A trapped electron with 16 nuclei, in a field

An electron spin 1/2 has H = 2000 Sᶻ + Σ A S·I (model values, MHz) with 8 × ³⁵Cl (I = 3/2, A = 60) and 8 × ²³Na (I = 3/2, A = 8). Bound the lowest energy E at M = Sᶻ + Σ Iᶻ = −19/2, −1/2 and 35/2.

Bounds are rounded outwards (lower ones down, upper ones up), and the pieces' minima and the coefficients in Hψ/ψ are rounded down. Gains and percentages come from the printed bounds.

A star of bonds has no sign problem, so by Perron–Frobenius each group's total spin K is maximal in the lowest state, K = (12, 12). Give each a piece A S·K + βSᶻ − μm, with m = Sᶻ + Kᶻ. These sum to H − μM if Σβ = 2000 + μ, and then E ≥ μM + the sum of their minima. Their lower Breit–Rabi levels are −A/4 − μm − ½√(A²(K+½)² + 2Aβm + β²), or AK/2 ± β/2 − μm in the stretched states m = ±(K+½). With μ = 0, β = (1771, 229) gives E ≥ −1254.246 − 163.692 = −1417.938 at every M.

Barta's bound is E ≥ min Hψ/ψ for any ψ > 0, with the off-diagonal elements made negative. View a group as 2K qubits with n up, and take ψ = Π zⁿ. To the diagonal energy, flip-flops add −Σ|A|z(2K − n)/2 with the electron up, and −Σ|A|n/(2z) with it down.

M = −19/2. The basis state Sᶻ = −1/2, Kᶻ = (3, −12) gives E ≤ −(2000 + 60×3 − 8×12)/2 = −1042. With μ = −26 the minima are:
  A = 60, β = 1887, at m = 5/2: −15 + 65 − ½√(750² + 566100 + 1887²) ≥ −1032.748
  A = 8, β = 87, at m = −23/2: −2 − 299 − ½√(100² − 16008 + 87²) ≥ −320.755
So E ≥ −1032.748 − 320.755 + 247 = −1106.503. With z = (2.58, 0.106), Hψ/ψ is at least:
  electron up, Σn = 14: −1275.776 + 107.4n₁ + 4.424n₂, least at (0, 14): −1213.84
  electron down, Σn = 15: −592 − 41.628n₁ − 41.736n₂, least at (0, 15): −1218.04
So E ≥ −1218.04 by Barta. Diagonalizing 31 states certifies [−1106.229, −1106.228], with ⟨Kᶻ⟩ ≈ (2.95, −11.98).

M = −1/2. The basis state Sᶻ = −1/2, Kᶻ = (12, −12) gives E ≤ −(2000 + 60×12 − 8×12)/2 = −1312. With μ = −22 the minima are:
  A = 60, β = 1882.7, at m = 21/2: −15 + 231 − ½√(750² + 2372202 + 1882.7²) ≥ −1056.720
  A = 8, β = 95.3, at m = −23/2: −2 − 253 − ½√(100² − 17535.2 + 95.3²) ≥ −274.666
So E ≥ −1056.720 − 274.666 + 11 = −1320.386. With z = (3.09, 0.112), Hψ/ψ is at least:
  electron up, Σn = 23: −1643.552 + 122.7n₁ + 4.448n₂, least at (0, 23): −1541.248
  electron down, Σn = 24: −592 − 39.709n₁ − 39.715n₂, least at (0, 24): −1545.16
So E ≥ −1545.16 by Barta. Diagonalizing 49 states certifies [−1320.3681, −1320.3680], with ⟨Kᶻ⟩ ≈ (11.99, −12.00).

M = 35/2. The basis state Sᶻ = −1/2, Kᶻ = (12, 6) gives E ≤ −(2000 + 60×12 + 8×6)/2 = −1384. With μ = −3.7 the minima are:
  A = 60, β = 1407.3, at m = 23/2: −15 + 42.55 − ½√(750² + 1942074 + 1407.3²) ≥ −1031.349
  A = 8, β = 589, at m = 11/2: −2 + 20.35 − ½√(100² + 51832 + 589²) ≥ −301.319
So E ≥ −1031.349 − 301.319 − 64.75 = −1397.418. With z = (12.57, 100.8), Hψ/ψ is at least:
  electron up, Σn = 41: −18135.2 + 407.1n₁ + 407.2n₂, least at (24, 17): −1442.4
  electron down, Σn = 42: −592 − 32.387n₁ − 4.04n₂, least at (24, 18): −1442.008
So E ≥ −1442.4 by Barta. Diagonalizing 15 states certifies [−1392.8690, −1392.8689], with ⟨Kᶻ⟩ ≈ (11.98, 6.01).

Each bound's distance from the upper end of E's enclosure, relative to that end's gain below the basis state. The last two bounds optimize a log ψ that is quadratic in the n's:
M | gain | pieces | Barta | quadratic, lower | quadratic, upper
−19/2 | 64.228 | 0.43% | 174% | −1106.229 (<0.01%) | −1106.228 (<0.01%)
−1/2 | 8.368 | 0.22% | 2686% | −1327.58 (86%) | −1320.3680 (<0.01%)
35/2 | 8.8689 | 51% | 558% | −1397.13 (48%) | −1392.8660 (0.033%)